Quantum bond vibrations in a C₁₈H₁₂⁺ skeleton with one four-membered ring, one six-membered ring and two seven-membered rings

In a Su–Schrieffer–Heeger model without Coulomb terms, 17 π electrons in all, each of spin ½, move on 18 carbon atoms, bonded along 1–2–3–4–5–6–7–8–9–1, 3–6, 4–14–13–12–11–10–5, 10–18–17–16–15–11. The one-electron matrix h has −t on each of the 21 bonds, and each t is the coordinate of its own untruncated oscillator, with the potential (t − 1)²/κ and the quantum ω. In units of an unstrained bond's hopping, κ = 0.4 and ω = 0.1. Enclose the ground energy E, counted from the free oscillators' zero-point energy.

Bounds are rounded outwards (lower ones down, upper ones up), and both terms of a bond's energy are rounded so as to lower it. The tables' gaps come from the printed numbers.

At t = 1, det(x + h) = x¹⁸ − 21x¹⁶ + 178x¹⁴ − 793x¹² − 4x¹¹ + 2023x¹⁰ + 40x⁹ − 3009x⁸ − 144x⁷ + 2528x⁶ + 230x⁵ − 1084x⁴ − 158x³ + 179x² + 34x − 1. The occupied Hückel levels are −2.569, −2.123, −1.719, −1.565, −1.338, −1.133, −1.060, −0.621, −0.026, the last singly, which before rounding give −24.280. A Lewis structure that doubles 1–9, 2–3, 4–14, 5–6, 7–8, 10–18, 11–15, 12–13, at t = 1.4, gives E ≤ −8·2.4 = −19.2.

At any geometry the electrons' energy is at least −tr|X| − μ, with X = h − μ, and tr|X| ≤ tr(A + XA⁻¹X)/2 for every matrix A > 0. That is quadratic in the t's, so H lies above a set of softened harmonic oscillators. For μ = 0 and a diagonal A, each atom adds −A/2. A bond gains −ct², with c the mean of 1/A on its two atoms, and its ground energy is −c/(1 − κc) + (ω/2)(√(1 − κc) − 1).
A = 1.9, as in McClelland's bound, gives E ≥ −18·0.95 − 21(0.6667 + 0.0056) = −31.2183. Better, take A = 1.8 on the twelve atoms with two bonds and 2.2 on the six atoms with three bonds:
nine bonds of type 2–2: c = 5/9, 1 − κc = 7/9, energy −0.7143 − 0.006
six bonds of type 2–3: c = 50/99, 1 − κc = 79/99, energy −0.633 − 0.0054
six bonds of type 3–3: c = 5/11, 1 − κc = 9/11, energy −0.5556 − 0.0048
So E ≥ −(12·1.8 + 6·2.2)/2 − 9·0.7203 − 6·0.6384 − 6·0.5604 = −31.0755.

From above, relaxing the bonds to t = 1 + κp, with p the bond order, moves the levels to −3.09, −2.62, −2.15, −1.94, −1.67, −1.40, −1.33, −0.81, −0.04, at an elastic cost of 2.903. From the unrounded levels, that determinant gives E ≤ −27.175, and mixing in states with one phonon and one electron–hole pair gives E ≤ −27.225 (40 ms). The tables give upper minus lower bound relative to the upper bound's gain over Hückel, here 2.945. The choice A = |X|, with μ at the Fermi level, makes the inequality exact at one geometry, but here μ lies on the half-filled level, so |X| is singular. The first two rows are worked above, and the last bound is a separate certificate with a full matrix A.
A | E ≥ | gap
a number | −31.2183 | 136%
by number of bonds | −31.0755 | 131%
optimized (20 ms) | −27.519 | 10%

The optimized A leaves frequencies of 0.50 to 0.91 times ω. Against the determinant it loses 0.344, 30% of that in the potential's minimum and 70% in zero-point energy, while the phonon admixture gains 0.050. Uncertified:
bonds | relaxed t | mean t in the lower bound
1–2 | 1.23 | 1.24
1–9 | 1.27 | 1.26
2–3, 4–14 | 1.28 | 1.27
3–4 | 1.13 | 1.14
3–6 | 1.17 | 1.17
4–5 | 1.18 | 1.18
5–6 | 1.18 | 1.17
5–10 | 1.21 | 1.21
6–7 | 1.24 | 1.25
7–8 | 1.26 | 1.26
8–9, 16–17 | 1.24 | 1.24
10–11, 11–12 | 1.20 | 1.20
10–18 | 1.23 | 1.23
11–15 | 1.24 | 1.23
12–13 | 1.30 | 1.29
13–14 | 1.22 | 1.22
15–16, 17–18 | 1.28 | 1.28

one change | range of relaxed t | E ≥, optimized A | E ≤ | gap
ω = 0.03 | as above | −27.334 | −27.191 | 4.9%
ω = 0.3 | as above | −27.948 | −27.309 | 21%
ω = 0.5 | as above | −28.325 | −27.377 | 31%
ω = 1 | as above | −29.177 | −27.509 | 52%
κ = 0.1 | 1.04 to 1.07 | −25.132 | −25.017 | 16%
κ = 0.2 | 1.07 to 1.15 | −25.935 | −25.754 | 12%
κ = 0.3 | 1.10 to 1.22 | −26.729 | −26.489 | 11%
κ = 1.2 | 1.31 to 1.96 | −33.809 | −33.125 | 7.7%
κ = 1.5 | 1.34 to 2.23 | −36.189 | −35.352 | 7.6%